Weighted cluster bounds for the spinless t–V model on the hexagonal close-packed lattice at n = 1/2

Spinless fermions move on an infinite three-dimensional lattice with sites A and B in each cell. Each cell's bonds, with the far end's cell offset in brackets, are of two types:
  α: A–B, B–A(1,0,0), B–A(0,1,0), B–A(0,0,1), B–A(1,0,1), B–A(0,1,1)
  β: A–A(1,0,0), B–B(1,0,0), A–A(0,1,0), B–B(0,1,0), A–A(1,−1,0), B–B(1,−1,0)
Each site has twelve bonds.

  H = Σ_bonds [−t T_ij + V q_i q_j],

with T_ij = c†_i c_j + h.c. and q_i = n_i − ½. Here t = 1 and V = 1.5. There are n = 1/2 fermions per site, or 1 per cell, and e is the ground-state energy per site. How well do clusters of 2 to 14 sites bound e from below?

Bounds are rounded outwards (lower ones down, upper ones up), and a tiny safety margin can shift even round values. Unless stated otherwise, gaps and percentages come from the printed numbers.

Single bonds. First write H as a sum of two-site operators h.
  α, 6 per cell: h = −T_12 + 1.5 q_1 q_2. With N = 0 to 2 fermions the lowest levels are 0.375, −1.375 and 0.375.
  β, 6 per cell: the same h as α.
The minima add, so e ≥ [6 × (−1.375) + 6 × (−1.375)]/2 = −8.2500.

Upper bounds come from trial states. Uncorrelated sites, filled at random, have energy 0. A Hartree–Fock state with about equal densities on all sites gives e ≤ −1.4134. Separate rods holding 11/18 of the bonds, in matrix-product states of bond dimension 50, give e ≤ −1.1529. A gap is the distance from a lower bound to −1.4134, relative to the energy 1.4134 gained over the uncorrelated sites.

Anderson's clusters. Averaging a ground state over the lattice's symmetries keeps its energy and gives equivalent terms equal means. All sites are equivalent. So if a cluster operator h has the same total coefficient, for each type of term, as one cell of H − μ Σ q_i, then 2e = ⟨h⟩, which is at least the lowest level λ of h over all sectors of particle number. Each bound has its own best μ, and a cluster's means refer to a mixture of the lowest states of h with the right density. The table gives the lower bound on e when each total is shared equally, and when the shares are optimized. Sites are named by position, so B100 is site B of cell (1,0,0).
row | sites | shape | bonds | largest sector | equal weights | optimized | gap | seconds
(a) | A000 B000 A010 | triangle | 2α 1β | 3 | −4.5732 | −4.4043 | 212% | <0.1
(b) | A000 B000 A010 A100 | complete graph | 3α 3β | 6 | −2.7501 | −2.7501 | 95% | <0.1
(c) | B000 A001 B001 A011 A101 | seven triangles | 6α 3β | 10 | −2.8218 | −2.4550 | 74% | <0.1
(d) | B000 A010 B010 A100 B100 A110 | eight triangles | 6α 6β | 20 | −2.5381 | −2.5381 | 80% | <0.1
(e) | A011 B100 A101 B101 A111 A201 | eight triangles | 6α 5β | 20 | −2.9286 | −2.3240 | 64% | 0.1
(f) | A000 B000 A010 B010 A100 B100 A110 | eleven triangles | 7α 8β | 35 | −2.5762 | −2.3976 | 70% | 0.2
(g) | A021 B110 A111 B111 A121 A201 A211 | nine triangles | 6α 7β | 35 | −2.7780 | −2.2954 | 62% | 0.2
(h) | A000 B000 A010 B010 A100 B100 A110 B110 | 14 triangles | 8α 10β | 70 | −2.5193 | −2.3450 | 66% | 0.2
(i) | A010 B010 A020 A100 B100 A110 B110 A200 | 13 triangles | 7α 10β | 70 | −2.7159 | −2.3300 | 65% | 0.3
(j) | B000 B001 B010 A011 B011 B100 A101 B101 A111 | 15 triangles | 12α 9β | 126 | −2.4115 | −2.3802 | 68% | 0.2
(k) | A011 B011 B100 A101 B101 A111 B111 A201 A211 | 15 triangles | 10α 10β | 126 | −2.6259 | −2.2275 | 58% | 0.5
(l) | B000 A001 B001 B010 A011 B011 B100 A101 B101 A111 | 20 triangles | 14α 11β | 252 | −2.4543 | −2.1869 | 55% | 0.6
(m) | B010 A011 B011 A021 B100 A101 B101 B110 A111 A201 | 20 triangles | 13α 11β | 252 | −2.4927 | −2.1475 | 52% | 0.8
(n) | B000 A001 B001 B010 A011 B011 A021 B100 A101 B101 A111 A201 | 30 triangles | 18α 15β | 924 | −2.2588 | −2.0446 | 45% | 0.8
(o) | A011 B011 A021 B100 A101 B101 B110 A111 B111 A121 A201 A211 | 26 triangles | 15α 16β | 924 | −2.3636 | −2.0491 | 45% | 2
(p) | B010 A011 B011 B020 A021 B100 A101 B101 B110 A111 B111 A121 A201 A211 | 36 triangles | 20α 20β | 3432 | −2.2079 | −1.9569 | 38% | 8
With equal weights (c), (e), (f), (g), (i), (k), (l) and (m) each lose to some smaller cluster. Optimized, (l) with 10 sites beats every equal-weight row. At equal size, optimized (e) beats (d), (g) beats (f), (i) beats (h), (k) beats (j) and (m) beats (l) despite having fewer bonds.

Number the sites as listed, from 1. Row (a) has bonds α 12 23, β 13. Its optimized weights, at μ = 8.43, round to
  h = −6(T_12 + T_23)/2 − 6 T_13 + 9(q_1 q_2 + q_2 q_3)/2 + 9 q_1 q_3 − 15.74(q_1 + q_3)/2 − 1.12 q_2.
With 0, 1, 2, … fermions the lowest levels are about 12.93, −8.807, −8.810, −3.93. The proved minimum gives e ≥ −8.8101/2 ≥ −4.4051. A separate certificate, not shown, has less rounded coefficients, and its own minimum over all particle numbers gives −4.4043.

Row (c) has bonds α 12 14 15 23 34 35, β 24 25 45. Its optimized weights, at μ = 4.05, round to
  h = −6(T_12 + T_14 + T_15 + T_23 + T_34 + T_35)/6 − 6(T_24 + T_25 + T_45)/3 + 9(q_1 q_2 + q_1 q_4 + q_1 q_5 + q_2 q_3 + q_3 q_4 + q_3 q_5)/6 + 9(q_2 q_4 + q_2 q_5 + q_4 q_5)/3 − 1.14(q_1 + q_3)/2 − 6.96(q_2 + q_4 + q_5)/3.
The levels are about 8.55, −2.96, −4.910, −4.910, −3.73, 0.45. The proved minimum gives e ≥ −4.9101/2 ≥ −2.4551. A separate certificate with less rounded coefficients gives −2.4550.

Row (e) has bonds α 23 25 26 34 45 46, β 13 15 35 36 56. Its optimized weights, at μ = 2.7, round to
  h = −4.58(T_23 + T_25 + T_34 + T_45)/4 − 1.42(T_26 + T_46)/2 − 1.23(T_13 + T_15)/2 − 1.49 T_35 − 3.28(T_36 + T_56)/2 + 5.5(q_2 q_3 + q_2 q_5 + q_3 q_4 + q_4 q_5)/4 + 3.5(q_2 q_6 + q_4 q_6)/2 + 0.73(q_1 q_3 + q_1 q_5)/2 + 3.27 q_3 q_5 + 5(q_3 q_6 + q_5 q_6)/2 − 0.01 q_1 − 0.68(q_2 + q_4)/2 − 3.4(q_3 + q_5)/2 − 1.31 q_6.
The levels are about 7.20, −2.82, −4.650, −4.650, −4.647, −2.99, 1.80. The proved minimum gives e ≥ −4.6505/2 ≥ −2.3253. A separate certificate with less rounded coefficients gives −2.3240.

Row (g) has bonds α 23 25 27 34 45 47, β 13 15 35 36 37 57 67. In its certificate, at μ = 2.77, h is the sum over rows of the coefficient times the average of the operators.
operators | equal share | mean at equal shares (uncertified) | optimized coefficient, rounded
T_ij on α bonds, total −6:
  T_23, T_34 | 1/3 | 0.13 | −2.35
  T_25, T_27, T_45, T_47 | 2/3 | 0.43 | −3.65
T_ij on β bonds, total −6:
  T_13, T_36 | 2/7 | 0.54 | −0.81
  T_15, T_67 | 2/7 | 0.46 | −0.56
  T_35, T_37 | 2/7 | 0.19 | −3.06
  T_57 | 1/7 | 0.17 | −1.57
q_i q_j on α bonds, total 9:
  q_2 q_3, q_3 q_4 | 1/3 | −0.08 | 2.56
  q_2 q_5, q_2 q_7, q_4 q_5, q_4 q_7 | 2/3 | −0.11 | 6.44
q_i q_j on β bonds, total 9:
  q_1 q_3, q_3 q_6 | 2/7 | −0.14 | 0.36
  q_1 q_5, q_6 q_7 | 2/7 | −0.12 | 0.98
  q_3 q_5, q_3 q_7 | 2/7 | 0.04 | 5.03
  q_5 q_7 | 1/7 | 0.04 | 2.63
q_i, total −5.54:
  q_1, q_6 | 2/7 | 0.13 | 0.05
  q_2, q_4 | 2/7 | −0.01 | −0.77
  q_3 | 1/7 | −0.09 | −1.64
  q_5, q_7 | 2/7 | −0.08 | −3.18
The levels are about 7.27, −2.57, −4.590, −4.594, −4.593, −4.52, −2.70, 1.73. The proved minimum gives e ≥ −4.5945/2 ≥ −2.2973. A separate certificate with less rounded coefficients gives −2.2954. Equal weights let ⟨T_13⟩ exceed ⟨T_57⟩ by 0.37, and the optimum brings both to about 0.33.

Reweighting (g) gains 0.4826, or 35% of its gap at equal weights. By the unrounded bounds of separate runs, reweighting only q_i q_j gives 51% of that gain, only T_ij gives 16% and only q_i gives 8%. Reweighting all but q_i q_j gives 60%, all but T_ij gives 61% and all but q_i gives 69%.

The gap 0.8820 of (g) splits among the terms of H by the difference of their uncertified means:
term | coefficient per site | mean in the bound | in the best trial state | part of the gap
T_ij on α bonds | −3 | 0.2796 | 0.2174 | 0.187
T_ij on β bonds | −3 | 0.3303 | 0.2182 | 0.336
q_i q_j on α bonds | 4.5 | −0.0516 | −0.0118 | 0.179
q_i q_j on β bonds | 4.5 | −0.0518 | −0.0119 | 0.180

Result: −1.9569 ≤ e ≤ −1.4134, a gap of 38%. The lower bound comes from row (p), by a separate certificate that is not shown.